Gap of an XYZ ferromagnet at its factorizing field on the body-centred cubic lattice

Spins ½ sit on the body-centred cubic lattice (each site has 8 neighbours). H sums a term h over the bonds: P + (2/3)Q, where P projects on |↑↑⟩ − 2|↓↓⟩ and Q on the singlet. Bound the least nonzero level Δ in the limit of large tori.

All bounds are rounded outwards (lower ones down, upper ones up). The percentage width comes from the printed bounds.

In Pauli matrices, h = 5/12 − (11/30)XX′ + (1/30)YY′ + (1/12)ZZ′ − (3/20)(Z + Z′). The two uniform products of |↑⟩ ± (√2/2)|↓⟩ have zero energy, and overlap by 1/3 per site.

Upper bounds. Call one ground state's spin 0 and the orthogonal spin 1. Then h gives 01 the energy 11/15 and 11 the energy 1/5, with amplitude 1/15 for 01 ↔ 10 and −√2/5 for 01 ↔ 11. Waves of a few flips become orthogonal to both ground states on large tori. One flip spread evenly over all sites costs 8 × 4/5 = 32/5. The normalized uniform waves of one flip and two on bonds have the matrix [[32/5,−4√2/5], [−4√2/5,157/15]], whose lowest level gives Δ ≤ 6.11. The best one-flip Bloch wave found gives Δ ≤ 5.34. Allowing up to 4 moves away from one flip gains nothing in the first 3 digits.

Lower bounds come from H² ≥ γH. In H², products of disjoint bonds are ≥ 0, and adjacent ones obey {h,h′} ≥ −c(h + h′), with c set by the worse parity sector of three spins:
on ↓↑↑, ↑↓↑, ↑↑↓, ↓↓↓: h + h′ = [[8,−5,0,−6], [−5,10,−5,0], [0,−5,8,−6], [−6,0,−6,24]]/15, {h,h′} = [[30,−40,61,−102], [−40,50,−40,60], [61,−40,30,−102], [−102,60,−102,288]]/225, c = 31/120
Also (2/3)h ≤ h² ≤ h. So each bond is left with γ = 2/3 − 14 × 31/120 ≈ −3.0, which proves nothing.

Knabe's argument squares the star of bonds at each site, which counts each adjacent pair once and each h² twice. The star of 8 has gap ≥ 0.709. Then each bond is left with γ = 0.709 + 0.709 − 1, and Δ ≥ 0.418.
The squares of bonds have gap ≥ 1.038 (a root of 75x³ − 525x² + 1096x − 656). Square each instead, with weight 1/3 so that no product is overcounted, correct the count of h², and pay c for the adjacent pairs left over. Then each bond is left with γ = 4 × 1.038 − 3 − 6 × 31/120 ≈ −0.40, which proves nothing.

A semidefinite program instead splits H² − γH, sharing out its nearby products and each P and Q among clusters so that every cluster's operator is ≥ 0:
clusters added | shapes so far | unknown weights | Δ ≥ | seconds
three connected sites | 3 | 6 | fails (≈ −2.8) | 0.02
a site with its neighbours and all their mutual bonds | 4 | 11 | 0.589 | 2
loops of 4 sites | 6 | 20 | 2.53 | 3
all connected sets of 4 | 16 | 89 | 2.53 | 3
all connected sets of 5 | 77 | 809 | 3.44 | 6
two loops with a common bond, up to 7 sites | 82 | 924 | 5.22 | 7
Without the products of disjoint bonds, the last row would give 0.615.

So 5.22 ≤ Δ ≤ 5.34, a width of 2.2% of the upper bound.